# A lower bound for every wave function made of electron pairs in fixed orbitals: two C–As σ bonds of the molecule C[As](C)O

The molecule C₂H₇AsO (SMILES C[As](C)O, with its heavy atoms numbered from the left). Bond lengths in Å: C1–As, As–C3 1.97. We keep 4 electrons in 4 localized RHF/def2-SVP orbitals, and freeze the other 56. Filled in the mean field: 1 = σ(C1–As), 2 = σ(As–C3). Empty: 3 = σ*(C1–As), 4 = σ*(As–C3). Only h_pp and the Coulomb and exchange integrals are kept, as no others matter below.

H = Σ h_pq E_pq + ½ Σ (pq|rs) (E_pq E_rs − δ_qr E_ps), where E_pq = a†_p↑ a_q↑ + a†_p↓ a_q↓. It is defined by these rounded integrals, in units of 10 millihartree, with h_pq = h_qp and (pq|rs) = (qp|rs) = (rs|pq). Any others are zero.
h11 = −176, h22 = −176, h33 = −106, h44 = −106
(11|11) = 58, (11|22) = 29, (11|33) = 47, (11|44) = 29, (22|22) = 58, (22|33) = 29, (22|44) = 47, (33|33) = 43, (33|44) = 30, (44|44) = 43
(12|12) = 1, (13|13) = 11, (14|14) = 1, (23|23) = 1, (24|24) = 11, (34|34) = 2

Proved bounds are rounded outwards, the gaps between them come from the printed numbers, and a number after “at most” is rounded up. Means, estimates and other approximate numbers below are rounded one at a time, so a list of them can miss its exact total in the last digit, and one that shows as zero may just be small.

Let E be the lowest energy of 4 electrons among states in which each of these orbitals is either empty or doubly occupied (seniority zero). They include perfect pairing, the antisymmetrized geminal power and pair coupled cluster in these orbitals, so a lower bound on E limits the expectation value of H in any of those wave functions.

## Pairs as hard-core bosons

Let b_p = a_p↓ a_p↑ and N_p = b_p†b_p, which is 0 or 1. The b of different orbitals commute, and b_p b_p† = 1 − N_p. On these states
H = Σ_p (2 h_pp + (pp|pp)) N_p + Σ_{p<q} (4 (pp|qq) − 2 K_pq) N_p N_q + Σ_{p<q} K_pq (b_p†b_q + b_q†b_p),
with K_pq = (pq|pq). Count departures from the mean-field state Φ by x_i = 1 − N_i for its filled orbitals and x_a = N_a for its empty ones. Then the first two sums are
D = −474 + 180 x1 + 180 x2 + 111 x3 + 111 x4 + 114 x1x2 − 166 x1x3 − 114 x1x4 − 114 x2x3 − 166 x2x4 + 116 x3x4

## A trial state

Moving a pair from i to a raises D by some Δ. If that were the only excitation, it would have the amplitude −t, with t = K/(Δ/2 + √(Δ²/4 + K²)), and would lower the energy by K t. These are the main ones.

| i → a | K | Δ | t | K t |
| --- | --- | --- | --- | --- |
| 1 → 3 | 11 | 125 | 0.087 | 0.96 |
| 1 → 4 | 1 | 177 | 0.006 | 0.01 |
| 2 → 3 | 1 | 177 | 0.006 | 0.01 |
| 2 → 4 | 11 | 125 | 0.087 | 0.96 |

Tuning the amplitudes numerically for the lowest energy gives
ψ = exp(−0.09 b3†b1 − 0.09 b4†b2) Φ.
Summing exactly over its 4 configurations gives ⟨x⟩ ≈ (0.008, 0.008, 0.008, 0.008). D has the mean −471.99 and the hops −3.92, both rounded up, so E ≤ −475.91.

## A nearly linear bound on D

The squares will need a positive multiple of each x, so first get rid of most of D's products. They are large, but they are nearly those of the square of the total charge. With y_i = −x_i and y_a = x_a, the sum Σ y is zero, so we may subtract (Σ λ_p y_p)(Σ y). That takes λ_p + λ_q from the coefficient of each y_p y_q, and λ_p from that of x_p, as x² = x. If every y_p y_q had the same coefficient, taking each λ to be half of it would remove them all. In general we tune the λ numerically for the best final bound, together with the bounds on the products that remain. That tuning allows the square of any combination of the b, or of the b†, and not only the simpler squares in the next section. Tuning the λ, with general squares and nothing rounded, reaches a lower bound of about −475.93 (computed, not proved). With
λ = (57, 57, 58, 58),
D = −474 + 123 x1 + 123 x2 + 53 x3 + 53 x4 − 51 x1x3 + x1x4 + x2x3 − 51 x2x4
Keep each positive product k_ia x_i x_a whose filled and empty orbitals are joined by a hop, and drop the other positive products. Bound each negative one by its own x, using x_p (1 − x_q) ≥ 0:
−51 x1x3 ≥ −25 x1 − 26 x3, −51 x2x4 ≥ −25 x2 − 26 x4
That leaves
D ≥ −474 + 98 x1 + 98 x2 + 27 x3 + 27 x4 + x1x4 + x2x3

## Squares that vanish to first order

To first order in its amplitudes, a state like ψ is annihilated by B_i = b_i† + Σ_a t_ia b_a† and by B_a = b_a + Σ_i t_ia b_i. Subtract Σ z_p B_p†B_p from H. Subtract the square of b_i†b_a + t_ia too, with the weight k_ia, which uses up a kept product and costs k_ia t_ia². That removes the hop between i and a exactly if t_ia = K_ia/(z_i + z_a + k_ia). The squares of the B also contain z_p x_p + r_p (1 − x_p), where r_p = Σ_q z_q t_pq², which we round up, and the r are what lowers the bound. A hop c between two filled or two empty orbitals becomes a square when |c| (x_p + x_q) is added, so that is taken from the x too. The z should be as large as all this allows. Subtracting μ Σ y trades the filled orbitals' coefficients against the empty ones'. The numerically tuned value μ = −36 leaves room for
z = (61.5, 61.5, 61.5, 61.5)
B1 = b1† + (11/123) b3† + (1/124) b4†
B2 = b2† + (1/124) b3† + (11/123) b4†
B3 = b3 + (11/123) b1 + (1/124) b2
B4 = b4 + (1/124) b1 + (11/123) b2

The squares' cross terms also change the hops between two filled or two empty orbitals, to c = K_pq − Σ_s z_s t_ps t_qs. The table below adds up their unrounded sizes for each orbital, and rounds up. The c are about
0.91 for 1–2, 1.91 for 3–4

| orbital | coefficient of x, with μ | z | r | sizes of its leftover hops | what is left |
| --- | --- | --- | --- | --- | --- |
| 1 | 62 | 61.5 | 0.496 | 0.92 | 0.076 |
| 2 | 62 | 61.5 | 0.496 | 0.92 | 0.076 |
| 3 | 63 | 61.5 | 0.496 | 1.92 | 0.076 |
| 4 | 63 | 61.5 | 0.496 | 1.92 | 0.076 |

No leftover is negative. The terms k t² add up to at most 0.001. Hence E ≥ −474 − 0.496 − 0.496 − 0.496 − 0.496 − 0.001 = −475.985.

The lower bound is at most 0.08 below the upper bound. Evaluating each nonnegative part in ψ shows where that slack lies.

| part | slack |
| --- | --- |
| the squares for the filled orbitals | 0.01 |
| the squares for the empty orbitals | 0.01 |
| the squares for the leftover hops | 0.05 |
| the squares of the b_i†b_a + t | 0.00 |
| the products that were dropped or bounded | 0.00 |
| the leftover terms in x, and rounding | 0.00 |
| rounding of the total and of the rows above | 0.01 |

We also tried paying for the hops 1–2 and 3–4 with squares of B_p + B_q, for an estimated gain of up to 0.057. But rounding the new amplitudes left small hops that cost about 0.018, and in all the bound rose by only about 0.03, so we stay with the simpler proof.

## Testing a natural-orbital functional

Piris's functional PNOF7 prescribes the means of x_p x_q and b_p†b_q directly, without a wave function. Pair the orbitals as 1–3 and 2–4, and let φ_p = √(⟨x_p⟩(1 − ⟨x_p⟩)). The two orbitals of a pair are excited together, with ⟨b_i†b_a⟩ = −φ_i. Orbitals of different pairs are excited independently, and yet have ⟨b_p†b_q⟩ = −φ_p φ_q. With ⟨x⟩ = 0.008 and 0.008 for the pairs, which is near its minimum, and 0 for any other orbital, its energy is about −476.00. That is very close to the proved bound, so we draw no conclusion from it.

## Result

So, rounding outwards, −475.99 ≤ E ≤ −475.91 is proved for this Hamiltonian. The window is 0.08 wide (about 0.80 millihartree), against the 1.91 by which the upper bound lies below the mean-field determinant. Diagonalizing in floating point gives E ≈ −475.93, which isn't part of the proof.

# The same method for two C–As σ bonds of the molecule C[As](C)O with its C1–As and As–C3 bonds stretched to 2.65 Å

The molecule C₂H₇AsO (SMILES C[As](C)O, with its heavy atoms numbered from the left), with its C1–As and As–C3 bonds stretched from 1.97 to 2.65 Å. We keep 4 electrons in 4 localized RHF/def2-SVP orbitals, and freeze the other 56. Filled in the mean field: 1 = σ(C1–As), 2 = σ(As–C3). Empty: 3 = σ*(C1–As), 4 = σ*(As–C3). Only h_pp and the Coulomb and exchange integrals are kept, as no others matter below.

H = Σ h_pq E_pq + ½ Σ (pq|rs) (E_pq E_rs − δ_qr E_ps), where E_pq = a†_p↑ a_q↑ + a†_p↓ a_q↓. It is defined by these rounded integrals, in units of 10 millihartree, with h_pq = h_qp and (pq|rs) = (qp|rs) = (rs|pq). Any others are zero.
h11 = −127, h22 = −127, h33 = −99, h44 = −99
(11|11) = 43, (11|22) = 23, (11|33) = 39, (11|44) = 23, (22|22) = 43, (22|33) = 23, (22|44) = 39, (33|33) = 39, (33|44) = 24, (44|44) = 39
(12|12) = 1, (13|13) = 12, (14|14) = 1, (23|23) = 1, (24|24) = 12, (34|34) = 1

Let E be the lowest energy of 4 electrons among states in which each of these orbitals is either empty or doubly occupied (seniority zero).

## Pairs as hard-core bosons

On these states
H = Σ_p (2 h_pp + (pp|pp)) N_p + Σ_{p<q} (4 (pp|qq) − 2 K_pq) N_p N_q + Σ_{p<q} K_pq (b_p†b_q + b_q†b_p),
with K_pq = (pq|pq). Count departures from the mean-field state Φ by x_i = 1 − N_i for its filled orbitals and x_a = N_a for its empty ones. Then the first two sums are
D = −332 + 121 x1 + 121 x2 + 63 x3 + 63 x4 + 90 x1x2 − 132 x1x3 − 90 x1x4 − 90 x2x3 − 132 x2x4 + 94 x3x4

## A trial state

| i → a | K | Δ | t | K t |
| --- | --- | --- | --- | --- |
| 1 → 3 | 12 | 52 | 0.220 | 2.64 |
| 1 → 4 | 1 | 94 | 0.011 | 0.01 |
| 2 → 3 | 1 | 94 | 0.011 | 0.01 |
| 2 → 4 | 12 | 52 | 0.220 | 2.64 |

Tuning the amplitudes numerically for the lowest energy gives
ψ = exp(−0.22 b3†b1 − 0.01 b4†b1 − 0.01 b3†b2 − 0.22 b4†b2) Φ.
Summing exactly over its 6 configurations gives ⟨x⟩ ≈ (0.046, 0.046, 0.046, 0.046). D has the mean −327.17 and the hops −10.09, both rounded up, so E ≤ −337.26.

## A nearly linear bound on D

With y_i = −x_i and y_a = x_a, the sum Σ y is zero, so we may subtract (Σ λ_p y_p)(Σ y). Tuning the λ, with general squares and nothing rounded, reaches a lower bound of about −337.29 (computed, not proved). With
λ = (45, 45, 47, 47),
D = −332 + 76 x1 + 76 x2 + 16 x3 + 16 x4 − 40 x1x3 + 2 x1x4 + 2 x2x3 − 40 x2x4
Keep each positive product k_ia x_i x_a whose filled and empty orbitals are joined by a hop, and drop the other positive products. Bound each negative one by its own x, using x_p (1 − x_q) ≥ 0:
−40 x1x3 ≥ −20 x1 − 20 x3, −40 x2x4 ≥ −20 x2 − 20 x4
That leaves
D ≥ −332 + 56 x1 + 56 x2 − 4 x3 − 4 x4 + 2 x1x4 + 2 x2x3

## Squares that vanish to first order

Subtract Σ z_p B_p†B_p from H. Subtract the square of b_i†b_a + t_ia too, with the weight k_ia, which uses up a kept product and costs k_ia t_ia². That removes the hop between i and a exactly if t_ia = K_ia/(z_i + z_a + k_ia). The numerically tuned value μ = −30 leaves room for
z = (26.5, 26.5, 26.5, 26.5)
B1 = b1† + (12/53) b3† + (1/55) b4†
B2 = b2† + (1/55) b3† + (12/53) b4†
B3 = b3 + (12/53) b1 + (1/55) b2
B4 = b4 + (1/55) b1 + (12/53) b2

The squares' cross terms also change the hops between two filled or two empty orbitals, to c = K_pq − Σ_s z_s t_ps t_qs. The table below adds up their unrounded sizes for each orbital, and rounds up. The c are about
0.78 for 1–2, 0.78 for 3–4

| orbital | coefficient of x, with μ | z | r | sizes of its leftover hops | what is left |
| --- | --- | --- | --- | --- | --- |
| 1 | 26 | 26.5 | 1.368 | 0.79 | 0.078 |
| 2 | 26 | 26.5 | 1.368 | 0.79 | 0.078 |
| 3 | 26 | 26.5 | 1.368 | 0.79 | 0.078 |
| 4 | 26 | 26.5 | 1.368 | 0.79 | 0.078 |

No leftover is negative. The terms k t² add up to at most 0.002. Hence E ≥ −332 − 1.368 − 1.368 − 1.368 − 1.368 − 0.002 = −337.474.

The lower bound is at most 0.22 below the upper bound.

| part | slack |
| --- | --- |
| the squares for the filled orbitals | 0.01 |
| the squares for the empty orbitals | 0.01 |
| the squares for the leftover hops | 0.16 |
| the squares of the b_i†b_a + t | 0.01 |
| the products that were dropped or bounded | 0.01 |
| the leftover terms in x, and rounding | 0.02 |

## Putting the other hops to work

A hop K between two filled or two empty orbitals was paid for by the plain square of b_p + b_q or its adjoint, which doesn't vanish on ψ. Use the square of B_p + B_q instead. It pays for part of the main hops as well, and should win back up to about K Σ_s (t_ps + t_qs)².

| hop | K | estimated gain |
| --- | --- | --- |
| 1–2 | 1 | 0.12 |
| 3–4 | 1 | 0.12 |

Do this for 1–2 and 3–4. So subtract Σ Z_pq B_p†B_q, where the matrix Z has z on its diagonal and these K off it, and is positive definite. The amplitudes must now solve Σ_j Z_ij t_ja + Σ_b t_ib Z_ba + k_ia t_ia = K_ia, and r_p = Σ t_pq Z_qs t_sp. With μ = −30, take
z = (27.1, 27.1, 27.1, 27.1)
B1 = b1† + 0.221 b3† + 0.0099 b4†
B2 = b2† + 0.0099 b3† + 0.221 b4†
B3 = b3 + 0.221 b1 + 0.0099 b2
B4 = b4 + 0.0099 b1 + 0.221 b2

The squares' cross terms also change the hops between two filled or two empty orbitals, to c = K_pq − Z_pq − Σ t_ps Z_su t_uq. The table below adds up their unrounded sizes for each orbital, and rounds up. The c are about
−0.17 for 1–2, −0.17 for 3–4

| orbital | coefficient of x, with μ | z | r | sizes of its leftover hops | what is left |
| --- | --- | --- | --- | --- | --- |
| 1 | 26 | 27.1 | 1.331 | 0.17 | 0.061 |
| 2 | 26 | 27.1 | 1.331 | 0.17 | 0.061 |
| 3 | 26 | 27.1 | 1.331 | 0.17 | 0.061 |
| 4 | 26 | 27.1 | 1.331 | 0.17 | 0.061 |

No leftover is negative. Rounding the amplitudes leaves hops between filled and empty orbitals whose sizes add up to at most 0.008. The terms k t² add up to at most 0.001. Hence E ≥ −332 − 1.331 − 1.331 − 1.331 − 1.331 − 0.008 − 0.001 = −337.333.

The lower bound is at most 0.08 below the upper bound.

| part | slack |
| --- | --- |
| the squares for the filled orbitals | 0.00 |
| the squares for the empty orbitals | 0.00 |
| the squares for the leftover hops | 0.03 |
| the squares of the b_i†b_a + t | 0.01 |
| the products that were dropped or bounded | 0.01 |
| the leftover terms in x, and rounding | 0.02 |
| rounding of the total and of the rows above | 0.01 |

## Testing a natural-orbital functional

Piris's functional PNOF7 prescribes the means of x_p x_q and b_p†b_q directly, without a wave function. Pair the orbitals as 1–3 and 2–4, and let φ_p = √(⟨x_p⟩(1 − ⟨x_p⟩)). With ⟨x⟩ = 0.052 and 0.052 for the pairs, which is near its minimum, and 0 for any other orbital, its energy is about −337.63. That is below the bound, so no paired state has these means, and some part of the proof must be negative for them.

| part | value for PNOF7 |
| --- | --- |
| the squares for the filled orbitals | −0.20 |
| the squares for the empty orbitals | −0.20 |
| the squares for the leftover hops | 0.07 |
| the squares of the b_i†b_a + t | 0.01 |
| the products that were dropped or bounded | 0.00 |
| the leftover terms in x, and rounding | 0.02 |

## Result

So, rounding outwards, −337.34 ≤ E ≤ −337.26 is proved for this Hamiltonian. The window is 0.08 wide (about 0.80 millihartree), against the 5.26 by which the upper bound lies below the mean-field determinant. Diagonalizing in floating point gives E ≈ −337.27, which isn't part of the proof.

# The same method for two C–As σ bonds of the molecule C[As](C)O with its C1–As and As–C3 bonds stretched to 3.70 Å

The molecule C₂H₇AsO (SMILES C[As](C)O, with its heavy atoms numbered from the left), with its C1–As and As–C3 bonds stretched from 1.97 to 3.70 Å. We keep 4 electrons in 4 localized RHF/def2-SVP orbitals, and freeze the other 56. Filled in the mean field: 1 = σ(C1–As), 2 = σ(As–C3). Empty: 3 = σ*(C1–As), 4 = σ*(As–C3). Only h_pp and the Coulomb and exchange integrals are kept, as no others matter below.

H = Σ h_pq E_pq + ½ Σ (pq|rs) (E_pq E_rs − δ_qr E_ps), where E_pq = a†_p↑ a_q↑ + a†_p↓ a_q↓. It is defined by these rounded integrals, in units of 10 millihartree, with h_pq = h_qp and (pq|rs) = (qp|rs) = (rs|pq). Any others are zero.
h11 = −95, h22 = −95, h33 = −87, h44 = −87
(11|11) = 32, (11|22) = 19, (11|33) = 32, (11|44) = 19, (22|22) = 32, (22|33) = 19, (22|44) = 32, (33|33) = 35, (33|44) = 19, (44|44) = 35
(12|12) = 1, (13|13) = 14, (14|14) = 1, (23|23) = 1, (24|24) = 14, (34|34) = 1

Let E be the lowest energy of 4 electrons among states in which each of these orbitals is either empty or doubly occupied (seniority zero).

## Pairs as hard-core bosons

On these states
H = Σ_p (2 h_pp + (pp|pp)) N_p + Σ_{p<q} (4 (pp|qq) − 2 K_pq) N_p N_q + Σ_{p<q} K_pq (b_p†b_q + b_q†b_p),
with K_pq = (pq|pq). Count departures from the mean-field state Φ by x_i = 1 − N_i for its filled orbitals and x_a = N_a for its empty ones. Then the first two sums are
D = −242 + 84 x1 + 84 x2 + 35 x3 + 35 x4 + 74 x1x2 − 100 x1x3 − 74 x1x4 − 74 x2x3 − 100 x2x4 + 74 x3x4

## A trial state

| i → a | K | Δ | t | K t |
| --- | --- | --- | --- | --- |
| 1 → 3 | 14 | 19 | 0.530 | 7.42 |
| 1 → 4 | 1 | 45 | 0.022 | 0.02 |
| 2 → 3 | 1 | 45 | 0.022 | 0.02 |
| 2 → 4 | 14 | 19 | 0.530 | 7.42 |

Tuning the amplitudes numerically for the lowest energy gives
ψ = exp(−0.53 b3†b1 − 0.53 b4†b2) Φ.
Summing exactly over its 4 configurations gives ⟨x⟩ ≈ (0.219, 0.219, 0.219, 0.219). D has the mean −233.66 and the hops −23.17, both rounded up, so E ≤ −256.83.

## A nearly linear bound on D

With y_i = −x_i and y_a = x_a, the sum Σ y is zero, so we may subtract (Σ λ_p y_p)(Σ y). Tuning the λ, with general squares and nothing rounded, reaches a lower bound of about −256.84 (computed, not proved). With
λ = (37, 37, 37, 37),
D = −242 + 47 x1 + 47 x2 − 2 x3 − 2 x4 − 26 x1x3 − 26 x2x4
Drop the positive products. Bound each negative one by its own x, using x_p (1 − x_q) ≥ 0:
−26 x1x3 ≥ −13 x1 − 13 x3, −26 x2x4 ≥ −13 x2 − 13 x4
That leaves
D ≥ −242 + 34 x1 + 34 x2 − 15 x3 − 15 x4

## Squares that vanish to first order

Subtract Σ z_p B_p†B_p from H. That removes the hop between i and a exactly if t_ia = K_ia/(z_i + z_a). The numerically tuned value μ = −25 leaves room for
z = (12.4, 12.4, 13.2, 13.2)
B1 = b1† + (14/25.6) b3† + (1/25.6) b4†
B2 = b2† + (1/25.6) b3† + (14/25.6) b4†
B3 = b3 + (14/25.6) b1 + (1/25.6) b2
B4 = b4 + (1/25.6) b1 + (14/25.6) b2

The squares' cross terms also change the hops between two filled or two empty orbitals, to c = K_pq − Σ_s z_s t_ps t_qs. The table below adds up their unrounded sizes for each orbital, and rounds up. The c are about
0.44 for 1–2, 0.47 for 3–4

| orbital | coefficient of x, with μ | z | r | sizes of its leftover hops | what is left |
| --- | --- | --- | --- | --- | --- |
| 1 | 9 | 12.4 | 3.968 | 0.44 | 0.128 |
| 2 | 9 | 12.4 | 3.968 | 0.44 | 0.128 |
| 3 | 10 | 13.2 | 3.728 | 0.48 | 0.048 |
| 4 | 10 | 13.2 | 3.728 | 0.48 | 0.048 |

No leftover is negative. Hence E ≥ −242 − 3.968 − 3.968 − 3.728 − 3.728 = −257.392.

The lower bound is at most 0.57 below the upper bound.

| part | slack |
| --- | --- |
| the squares for the filled orbitals | 0.04 |
| the squares for the empty orbitals | 0.04 |
| the squares for the leftover hops | 0.40 |
| the products that were dropped or bounded | 0.00 |
| the leftover terms in x, and rounding | 0.08 |
| rounding of the total and of the rows above | 0.01 |

## Putting the other hops to work

A hop K between two filled or two empty orbitals was paid for by the plain square of b_p + b_q or its adjoint, which doesn't vanish on ψ. Use the square of B_p + B_q instead.

| hop | K | estimated gain |
| --- | --- | --- |
| 1–2 | 1 | 0.69 |
| 3–4 | 1 | 0.69 |

Do this for 1–2 and 3–4. So subtract Σ Z_pq B_p†B_q, where the matrix Z has z on its diagonal and these K off it, and is positive definite. The amplitudes must now solve Σ_j Z_ij t_ja + Σ_b t_ib Z_ba = K_ia, and r_p = Σ t_pq Z_qs t_sp. With μ = −24, take
z = (13.3, 13.3, 12.6, 12.6)
B1 = b1† + 0.5408 b3† − 0.0031 b4†
B2 = b2† − 0.0031 b3† + 0.5408 b4†
B3 = b3 + 0.5408 b1 − 0.0031 b2
B4 = b4 − 0.0031 b1 + 0.5408 b2

The squares' cross terms also change the hops between two filled or two empty orbitals, to c = K_pq − Z_pq − Σ t_ps Z_su t_uq. The table below adds up their unrounded sizes for each orbital, and rounds up. The c are about
−0.25 for 1–2, −0.25 for 3–4

| orbital | coefficient of x, with μ | z | r | sizes of its leftover hops | what is left |
| --- | --- | --- | --- | --- | --- |
| 1 | 10 | 13.3 | 3.682 | 0.26 | 0.122 |
| 2 | 10 | 13.3 | 3.682 | 0.26 | 0.122 |
| 3 | 9 | 12.6 | 3.887 | 0.25 | 0.037 |
| 4 | 9 | 12.6 | 3.887 | 0.25 | 0.037 |

No leftover is negative. Rounding the amplitudes leaves hops between filled and empty orbitals whose sizes add up to at most 0.004. Hence E ≥ −242 − 3.682 − 3.682 − 3.887 − 3.887 − 0.004 = −257.142.

The lower bound is at most 0.32 below the upper bound.

| part | slack |
| --- | --- |
| the squares for the filled orbitals | 0.00 |
| the squares for the empty orbitals | 0.00 |
| the squares for the leftover hops | 0.22 |
| the products that were dropped or bounded | 0.00 |
| the leftover terms in x, and rounding | 0.08 |
| rounding of the total and of the rows above | 0.02 |

## Testing a natural-orbital functional

Piris's functional PNOF7 prescribes the means of x_p x_q and b_p†b_q directly, without a wave function. Pair the orbitals as 1–3 and 2–4, and let φ_p = √(⟨x_p⟩(1 − ⟨x_p⟩)). With ⟨x⟩ = 0.241 and 0.241 for the pairs, which is near its minimum, and 0 for any other orbital, its energy is about −258.26. That is below the bound, so no paired state has these means, and some part of the proof must be negative for them.

| part | value for PNOF7 |
| --- | --- |
| the squares for the filled orbitals | −0.81 |
| the squares for the empty orbitals | −0.81 |
| the squares for the leftover hops | 0.42 |
| the products that were dropped or bounded | 0.00 |
| the leftover terms in x, and rounding | 0.09 |
| rounding of the total and of the rows above | −0.01 |

## Result

So, rounding outwards, −257.15 ≤ E ≤ −256.83 is proved for this Hamiltonian. The window is 0.32 wide (about 3.2 millihartree), against the 14.83 by which the upper bound lies below the mean-field determinant. Diagonalizing in floating point gives E ≈ −256.84, which isn't part of the proof.